Bounds on the magnetization of the Hubbard model on the distorted diamond chain at n = 4/9

Spin-½ electrons move on an infinite one-dimensional lattice with sites A, B and C in each cell. Each cell's bonds, with the far end's cell offset in brackets, are of two types:
  α (strong sides): A–B, C–A(1), with t = 1
  β (weak sides): A–C, B–A(1), with t = 0.3
Coordination numbers are 4 for A, and 2 for B and C.

  H = −Σ_bonds t T_ij + Σ_sites U d_i,

with T_ij = Σ_σ (c†_iσ c_jσ + h.c.), n_i = n_i↑ + n_i↓ and d_i = n_i↑ n_i↓. Here U = 6. There are n = 4/9 electrons per site, or 4/3 per cell. Let m be twice the total Sᶻ per site, and e(m) the lowest energy per site at that m. How large can m be in a ground state, with and without a field term −b m?

Bounds are rounded outwards (lower ones down, upper ones up), the lines' intercepts down and trial values Φ up. Percentages come from the printed numbers, and the percentage of saturation is rounded up.

Lower bounds come from Anderson's argument. In a symmetry-averaged state equivalent terms have equal means, so one cell of H − μ Σ n_i − 2bSᶻ has the same mean as any cluster operator h with the same total coefficient for each type of term. That mean is at least the lowest level of h over all particle numbers. The equivalent sites are B ~ C. The coefficients are optimized on the sites A0 B0 C0 A1, and then on A0 B0 C0 A1 B1 C1 A2, there with T_ij and S_i·S_j allowed on further pairs (S_i the spin at i), in 4 s a point. Sites are named by position, so B1 is site B of cell 1. Upper bounds are from matrix-product states of bond dimension up to 56. The gap between the two is given relative to the energy 0.5812 that the lowest trial state gains over uncorrelated sites, filled at random so as to minimize just the on-site terms. These have energy 0.

At m = 1/9, with sites numbered from 1 as listed, the coefficients on four sites, at μ = −1.14 and b = 0.15, round to
  h = −2(T_12 + T_34)/2 − 0.6(T_13 + T_24)/2 + 6(d_1 + d_4)/2 + 12(d_2 + d_3)/2 + 1.14(n_1 + n_4)/2 + 2.28(n_2 + n_3)/2 − 0.3(Sᶻ_1 + Sᶻ_4)/2 − 0.6(Sᶻ_2 + Sᶻ_3)/2.
With 0, 1, 2, … electrons the lowest levels are about 0.00, −0.581, −0.587, 0.28, 1.65, 5.44, 9.71, 17.13, 24.84. The proved minimum gives e ≥ [−0.5875 − 1.14 × 4/3 + 0.15 × 1/3]/3 ≥ −0.6859. A separate certificate, not shown, has less rounded coefficients, and its own minimum over all particle numbers gives −0.6853.

At m = 1/3, the coefficients on four sites, at μ = −1.145 and b = 0.155, round to
  h = −2(T_12 + T_34)/2 − 0.6(T_13 + T_24)/2 + 6(d_1 + d_4)/2 + 12(d_2 + d_3)/2 + 1.145(n_1 + n_4)/2 + 2.29(n_2 + n_3)/2 − 0.31(Sᶻ_1 + Sᶻ_4)/2 − 0.62(Sᶻ_2 + Sᶻ_3)/2.
The levels are about 0.00, −0.581, −0.581, 0.29, 1.66, 5.46, 9.72, 17.15, 24.87. The proved minimum gives e ≥ [−0.5809 − 1.145 × 4/3 + 0.155]/3 ≥ −0.6509.

The table's other lower bounds, including all those on 7 sites, come from separate certificates that are not shown. Unless stated otherwise, what follows uses the better lower bound in each row. Full polarization is m = 4/9. Each certificate holds at every m, as a line of slope b below e(m).
m | lower bound, 4 sites | lower bound, 7 sites | upper bound | gap | the better bound's line
0 | −0.7000 | −0.6059 | −0.5812 | 4.2% | −0.6059
1/9 | −0.6853 | −0.6013 | −0.5759 | 4.4% | −0.6162 + 0.134m
2/9 | −0.6681 | −0.5776 | −0.5638 | 2.4% | −0.6468 + 0.311m
1/3 | −0.6509 | −0.5378 | −0.5238 | 2.4% | −0.6662 + 0.385m
4/9 | −0.6337 | −0.4922 | −0.4820 | 1.8% | –
At full polarization any large enough b will do, so no line is listed.

Without a field, no line may lie above a trial energy at the ground state's m. Here the state with m = 0 reaches −0.5812, so m ≤ (−0.5812 + 0.6468)/0.311 ≤ 0.22. That is 50% of saturation at most. By convexity and spin reversal e(0) is the minimum, so full polarization costs at least −0.4922 + 0.5812 = 0.089 and at most −0.4820 + 0.6059 = 0.1239 per site. To beat the state with m = 2/9, saturation needs b ≥ (−0.4922 + 0.5638)/(2/9) ≥ 0.322.

In a field, m minimizes e − bm. A line a + sm and a trial value Φ of e − bm then require a + (s − b)m ≤ Φ.
  At b = 0.08 the state with m = 1/9 reaches −0.5847, so m ≤ (−0.5847 + 0.6662)/(0.385 − 0.08) ≤ 0.27.
  At b = 0.16 the state with m = 2/9 reaches −0.5993, so m ≤ (−0.5993 + 0.6662)/(0.385 − 0.16) ≤ 0.30.
  At b = 0.24 the state with m = 2/9 reaches −0.6171, so m ≥ (−0.6171 + 0.6059)/(0 − 0.24) ≥ 0.04 and m ≤ (−0.6171 + 0.6662)/(0.385 − 0.24) ≤ 0.34.
  At b = 0.3 the state with m = 2/9 reaches −0.6304, so m ≥ (−0.6304 + 0.6162)/(0.134 − 0.3) ≥ 0.08 and m ≤ (−0.6304 + 0.6662)/(0.385 − 0.3) ≤ 0.43.

Convexity also brackets the field that holds a given m between chords (lower limits under 0.01 are left out):
  m = 1/9: b ≤ (−0.5638 + 0.6013)/(1/9) ≤ 0.34
  m = 2/9: b ≥ (−0.5776 + 0.5812)/(2/9) ≥ 0.01 and b ≤ (−0.4820 + 0.5776)/(2/9) ≤ 0.44
  m = 1/3: b ≥ (−0.5378 + 0.5638)/(1/9) ≥ 0.23 and b ≤ (−0.4820 + 0.5378)/(1/9) ≤ 0.51